Stacking of close-packed layers, with J₁, J₂, J₃, J₄, J₅ and K

An infinite stack of close-packed layers has each layer in position A, B or C, unlike the one below. Let σᵢ = +1 if the step to layer i is A→B, B→C or C→A, and −1 otherwise. The energy is the sum over i of w = −J₁σᵢ₋₁σᵢ − J₂σᵢ₋₂σᵢ − J₃σᵢ₋₃σᵢ − J₄σᵢ₋₄σᵢ − J₅σᵢ₋₅σᵢ − Kσᵢ₋₃σᵢ₋₂σᵢ₋₁σᵢ. Bound the least energy per layer, E₀, over all sequences, for (J₁, J₂, J₃, J₄, J₅, K) = (−2, −2, −1, 1, 1, −1) and (−1, −1, 2, 2, −2, −2).

Call a layer h if its two neighbours have the same position, and c otherwise. Then σ changes sign exactly at the h layers, so the letters fix every term. A sequence is a walk v → v′ on 16 states, the last four symbols, and w(x) is the cost of appending x. For any function u, u(v′) − u(v) telescopes, so E₀ ≥ min [w + u(v′) − u(v)] over all steps. Any cycle's mean cost is an upper bound, and the best u reaches the minimum mean cycle.

For (−2, −2, −1, 1, 1, −1), no step is cheaper than appending h to chcc, so E₀ ≥ −2 − 2 − 1 − 1 − 1 − 1 = −8.

v | w(c) | w(h)
cccc | 4 | −4
ccch | 2 | −2
cchc | 4 | −4
cchh | −2 | 2
chcc | 8 | −8
chch | −2 | 2
chhc | 0 | 0
chhh | 2 | −2
hccc | 6 | −6
hcch | 0 | 0
hchc | 2 | −2
hchh | 0 | 0
hhcc | 6 | −6
hhch | 0 | 0
hhhc | 2 | −2
hhhh | 0 | 0

Write the state as abde, with c = +1 and h = −1. A linear program finds the best polynomial u of each degree.
Karp's algorithm finds the cycle (cchch) = 15R, which gives E₀ ≤ −12/5. Gaps are relative to the full range of the energy per layer, from the minimum to the maximum mean cycle, 32/5.
Degree 1, 4 coefficients: u = −a − b − 3d − 2e gives E₀ ≥ −4, a gap of 25%.
Degree 2, 10 coefficients: u = (−3a − b − 4d − 7e − 5de)/5 gives E₀ ≥ −12/5. Then no excess Δ = w + u(v′) − u(v) + 12/5 is negative:

v | u | Δ(c) | Δ(h)
cccc | −4 | 32/5 | 16/5
ccch | 4/5 | 16/5 | 0
cchc | −2/5 | 16/5 | 0
cchh | 2/5 | 0 | 24/5
chcc | −18/5 | 56/5 | 0
chch | 6/5 | 0 | 24/5
chhc | 0 | 0 | 24/5
chhh | 4/5 | 24/5 | 8/5
hccc | −14/5 | 36/5 | 0
hcch | 2 | 0 | 4/5
hchc | 4/5 | 0 | 4/5
hchh | 8/5 | 4/5 | 8/5
hhcc | −12/5 | 8 | 4/5
hhch | 12/5 | 4/5 | 8/5
hhhc | 6/5 | 4/5 | 8/5
hhhh | 2 | 8/5 | 12/5

Δ vanishes along chch → hchc → chcc → hcch → cchc → chch, which repeats (cchch), the polytype 15R with layers ABCACBCABACABCB, so E₀ = (3J₂ + 3J₃ − J₁ − J₄ − 5J₅ − K)/5 = −12/5. No other cycle ties. A cheapest fault, …(cchch) ch (cchch)…, pays 4/5 on hchc → chch. Now vary J₂ alone. As E₀ is concave, certificates at the crossings and limits (not shown) prove the whole table.

a ground state | E₀ | range
(ch) = 4H | J₂ | J₂ ≤ −3
(cchch) = 15R | (3J₂ − 6)/5 | −3 ≤ J₂ ≤ −4/3
(cchh) = 12R | −2 | −4/3 ≤ J₂ ≤ 0
(h) = 2H | −2 − J₂ | J₂ ≥ 0

For (−1, −1, 2, 2, −2, −2), no step is cheaper than appending h to hcch, so E₀ ≥ −1 + 1 − 2 − 2 − 2 − 2 = −8.

v | w(c) | w(h)
cccc | 2 | −2
ccch | 4 | −4
cchc | 2 | −2
cchh | −4 | 4
chcc | 2 | −2
chch | 4 | −4
chhc | 2 | −2
chhh | −4 | 4
hccc | −2 | 2
hcch | 8 | −8
hchc | 6 | −6
hchh | −8 | 8
hhcc | 6 | −6
hhch | 0 | 0
hhhc | −2 | 2
hhhh | 0 | 0

Karp's algorithm finds the cycle (cchh) = 12R, which gives E₀ ≤ −4. Gaps are relative to the full range, 34/5.
Degree 1, 4 coefficients: u = (7a + 4b + d + 3e)/5 gives E₀ ≥ −28/5, a gap of 24%.
Degree 2, 10 coefficients: u = (a − 2b − 4d − 3e − 3ad − 3bd − 3be − 4de)/2 gives E₀ ≥ −4. Then no excess Δ = w + u(v′) − u(v) + 4 is negative:

v | u | Δ(c) | Δ(h)
cccc | −21/2 | 6 | 12
ccch | −1/2 | 12 | 6
cchc | 7/2 | 0 | 0
cchh | 11/2 | 0 | 4
chcc | −5/2 | 0 | 6
chch | 3/2 | 6 | 0
chhc | 11/2 | 0 | 0
chhh | 3/2 | 0 | 4
hccc | −17/2 | 0 | 14
hcch | 3/2 | 14 | 0
hchc | −1/2 | 8 | 0
hchh | 3/2 | 0 | 12
hhcc | −1/2 | 2 | 0
hhch | 7/2 | 0 | 2
hhhc | 3/2 | 0 | 8
hhhh | −5/2 | 8 | 4

Δ vanishes along cchh → chhc → hhcc → hcch → cchh, which repeats (cchh), the polytype 12R with layers ABCACABCBCAB, so E₀ = K − J₄ = −4. Other cycles, such as (chchh) = 10H, have no excess either. In all, 9 steps on 8 states lie on such cycles. The largest eigenvalue of their adjacency matrix is the root 1.1673 of x⁵ − x − 1, whose logarithm, 0.155, is the residual entropy per layer. Now vary J₄ alone.

a ground state | E₀ | range
(chhh) = 8H | (2J₄ − 1)/2 | J₄ ≤ −21/4
(chh) = 9R | (J₄ − 12)/3 | −21/4 ≤ J₄ ≤ 3/4
(chchh) = 10H | (−18 − J₄)/5 | 3/4 ≤ J₄ ≤ 2
(cchh) = 12R | −2 − J₄ | J₄ ≥ 2